A quantum Hall bilayer at total filling 4/5 of the n = 2 Landau level, with bare Coulomb repulsion

Spin-polarized electrons, half in each of two infinite planes, are confined to the n = 2 Landau level, at total filling ν = 4/5, with no tunnelling. Lengths are in magnetic lengths ℓ, and energies in e²/ℓ. The pair potential is v(r) = 1/r, with transform v̂(k) = 2π/k. The level's form factor is F = 1 − x + (1/8)x², with x = k². Between the layers it is v_o = v(√(r² + d²)), for separations d = 0.3, 0.6 and 2. We bound ε, the least interaction energy per particle less the uniform mean field, in this projected model.

Bounds are rounded outwards: lower ones and their terms down, and upper ones (the trial states' energies) up. Gaps and percentages come from the printed numbers.

A particle has on average aₘ ≥ 0 partners of relative angular momentum m in its own layer, and bₘ ≥ 0 in the other. The guiding centres Rⱼ have three nonnegative structure factors s = ⟨|Σⱼσⱼ exp(ik·Rⱼ)|²⟩/N, averaged over angles. In s₊, σ = 1 and the mean density's peak is removed; in s₋, σ = ±1 by layer; and in sₓ, σ flips the layer. With [f] = ∫s f exp(−x/2) dx, x = k² and Laguerre's Lₘ(x),

aₘ = 4/5 − 2(−1)ᵐ + ([Lₘ]₊ + [Lₘ]₋)/2, bₘ = 4/5 + ([Lₘ]₊ − [Lₘ]₋)/2, [Lₘ]ₓ = (−1)ᵐ(2 − bₘ).

The last relation holds because swapping a pair's labels is, by the statistics, swapping its positions. Likewise aₘ = 0 for even m. With U_± = F²(v̂ ± v̂_o)/(8π), ε = ε₀ + ([U₊]₊ + [U₋]₋)/2, where ε₀ = −½∫(U₊ + U₋) exp(−x/2) dx = −0.40146, rounded down. Since s ≥ 0, any W ≤ U has [W] ≤ [U], and any Y ≥ 0 has [Y] ≥ 0. A certificate is a W whose moment the constraints bound from below. Interval arithmetic proves each inequality for all x > 0.

d = 0.3.
W₊ = 0.03315L₀ + 0.0211L₂ + 0.0016L₃ + 0.0309L₄ + 0.00265L₅ = 0.0894 − 0.18385x + 0.2378x²/2 − 0.1517x³/6 + 0.04415x⁴/24 − 0.00265x⁵/120 ≤ U₊
W₋ = 0.02005L₀ + 0.0126L₂ + 0.0016L₃ + 0.0183L₄ + 0.00145L₅ = 0.054 − 0.11045x + 0.1417x²/2 − 0.0893x³/6 + 0.02555x⁴/24 − 0.00145x⁵/120 ≤ U₋

x | 0.5 | 1.2 | 1.3 | 2 | 3.1 | 4 | 6.6 | 6.9
U₊ | 0.1805 | 0.0002 | 0.0030 | 0.0731 | 0.1823 | 0.1936 | 0.0034 | 0.0004
W₊ | 0.0242 | 0.0001 | 0.0010 | 0.0238 | 0.0724 | 0.0866 | 0.0004 | 0.0003
U₋ | 0.0191 | 0.00003 | 0.0005 | 0.0153 | 0.0471 | 0.0564 | 0.0013 | 0.0001
W₋ | 0.0147 | −0.0001 | 0.0004 | 0.0141 | 0.0439 | 0.0534 | 0.0011 | −0.0001

So [W₊]₊ + [W₋]₋ = 0.2576 − 0.1788ν + 0.0131b₀ + 0.0085b₂ + 0.0032a₃ + 0.0126b₄ + 0.0041a₅ + 0.0012b₅, and ε ≥ −0.40146 + 0.05728 = −0.34418.

d = 0.6.
W₊ = 0.0319L₀ + 0.0197L₂ + 0.003L₃ + 0.0284L₄ + 0.00285L₅ = 0.08585 − 0.17625x + 0.2276x²/2 − 0.1451x³/6 + 0.04265x⁴/24 − 0.00285x⁵/120 ≤ U₊
W₋ = 0.0285L₀ + 0.0175L₂ + 0.003L₃ + 0.0251L₄ + 0.00285L₅ = 0.07695 − 0.15865x + 0.2056x²/2 − 0.1319x³/6 + 0.03935x⁴/24 − 0.00285x⁵/120 ≤ U₋

x | 0.5 | 1.2 | 2 | 3.1 | 4 | 6.8 | 6.9 | 8.9
U₊ | 0.1651 | 0.0001 | 0.0631 | 0.1546 | 0.1626 | 0.00005 | 0.0003 | 0.3917
W₊ | 0.0233 | 0.0001 | 0.0228 | 0.0700 | 0.0845 | −0.0002 | −0.00002 | 0.3064
U₋ | 0.0345 | 0.00004 | 0.0253 | 0.0748 | 0.0874 | 0.00003 | 0.0002 | 0.2796
W₋ | 0.0207 | −0.00004 | 0.0205 | 0.0628 | 0.0756 | −0.0003 | −0.0001 | 0.2711

So [W₊]₊ + [W₋]₋ = 0.2788 − 0.1717ν + 0.0034b₀ + 0.0022b₂ + 0.006a₃ + 0.0033b₄ + 0.0057a₅, and ε ≥ −0.40146 + 0.07072 = −0.33074.

d = 2.
W₊ = 0.0325L₀ + 0.0195L₂ + 0.0035L₃ + 0.0285L₄ + 0.004L₅ = 0.088 − 0.1835x + 0.241x²/2 − 0.1575x³/6 + 0.0485x⁴/24 − 0.004x⁵/120 ≤ U₊
W₋ = W₊ ≤ U₋

x | 0.5 | 1.2 | 2.5 | 4 | 7 | 8.3 | 15.4 | 15.5
U₊ | 0.1240 | 0.0001 | 0.0851 | 0.1273 | 0.0015 | 0.1497 | 14.81 | 15.32
W₊ | 0.0232 | 0.0001 | 0.0479 | 0.0852 | −0.0040 | 0.1343 | 14.76 | 15.26
U₋ | 0.0755 | 0.0001 | 0.0782 | 0.1227 | 0.0015 | 0.1487 | 14.80 | 15.31

So [W₊]₊ + [W₋]₋ = 0.292 − 0.176ν + 0.007a₃ + 0.008a₅, and ε ≥ −0.40146 + 0.07560 = −0.32586.

Upper bounds come from Hartree–Fock states. In a coherent one every electron is in the layers' even superposition, and in a staggered one each layer has its own shifted copy of the pattern.

State | d = 0.3 | d = 0.6 | d = 2
coherent uniform occupation | −0.2797 | −0.2587 | −0.2215
coherent stripes | −0.3166 (period 6.2) | −0.2946 (period 6.2) | −0.2529 (period 6.3)
coherent triangular Wigner crystal | −0.3215 (of holes) | −0.2993 (of holes) | −0.2569 (of holes)
coherent triangular crystal of 2-particle bubbles | −0.3193 (of holes) | −0.2972 (of holes) | −0.2553 (of holes)
coherent triangular crystal of 3-particle bubbles | −0.3073 (of holes) | −0.2859 (of holes) | −0.2469 (of holes)
staggered stripes | −0.3033 (period 12.3) | −0.2885 (period 7.1) | −0.2870 (period 6.3)
staggered triangular Wigner crystal | −0.2753 | −0.2720 | −0.2675
staggered square Wigner crystal | −0.2825 | −0.2777 | −0.2708
staggered square crystal of 2-particle bubbles | −0.2875 | −0.2880 | −0.2886

Optimized lower bounds follow, first from the pair constraints up to a given m, and last with one group of them left out.

Constraints | d = 0.3 | d = 0.6 | d = 2 | Time
s ≥ 0 alone | −0.4015 | −0.4015 | −0.4015 | –
m ≤ 1 | −0.4015 | −0.4015 | −0.4015 | 0.2 s
m ≤ 3 | −0.4015 | −0.4015 | −0.4015 | 0.2 s
m ≤ 5 | −0.3440 | −0.3306 | −0.3250 | 0.2 s
m ≤ 7 | −0.3432 | −0.3306 | −0.3247 | 0.4 s
m ≤ 11 | −0.3422 | −0.3299 | −0.3242 | 0.3 s
m ≤ 15 | −0.3421 | −0.3299 | −0.3242 | 0.4 s
m ≤ 19 | −0.3421 | −0.3299 | −0.3242 | 0.7 s
m ≤ 19 without the statistics' zeros | −0.3430 | −0.3300 | −0.3243 | –
m ≤ 18 without aₘ ≥ 0 | −0.3421 | −0.3306 | −0.3271 | –
m ≤ 19 without bₘ ≥ 0 | −0.3483 | −0.3318 | −0.3242 | –
m ≤ 19 without sₓ ≥ 0 | −0.3421 | −0.3299 | −0.3242 | –

With gaps relative to the best trial energy:
At d = 0.3, −0.3421 ≤ ε ≤ −0.3215 (6.4%).
At d = 0.6, −0.3299 ≤ ε ≤ −0.2993 (10%).
At d = 2, −0.3242 ≤ ε ≤ −0.2886 (12%).

The first amplitudes at the relaxations' optima are uncertified, and 0 means under 0.0005.

m | 0 | 1 | 2 | 3 | 4 | 5 | 6 | 7
pseudopotential Vₘ in a layer | 0.506 | 0.360 | 0.373 | 0.315 | 0.337 | 0.259 | 0.226 | 0.205
d = 0.3, Vₘ across | 0.456 | 0.354 | 0.343 | 0.307 | 0.297 | 0.254 | 0.224 | 0.204
d = 0.3, aₘ | 0 | 1.96 | 0 | 0.04 | 0 | 0 | 0 | 2.87
d = 0.3, bₘ | 0 | 1.26 | 0 | 2.86 | 0 | 1.45 | 2.07 | 0
d = 0.6, Vₘ across | 0.415 | 0.341 | 0.320 | 0.293 | 0.273 | 0.244 | 0.220 | 0.201
d = 0.6, aₘ | 0 | 1.76 | 0 | 0 | 0 | 0 | 0 | 4.09
d = 0.6, bₘ | 0 | 1.47 | 0 | 2.85 | 0 | 1.90 | 0.90 | 0
d = 2, Vₘ across | 0.289 | 0.264 | 0.245 | 0.229 | 0.214 | 0.201 | 0.189 | 0.178
d = 2, aₘ | 0 | 1.70 | 0 | 0 | 0 | 0 | 0 | 4.39
d = 2, bₘ | 0 | 1.29 | 0.48 | 2.56 | 0 | 1.74 | 1.06 | 0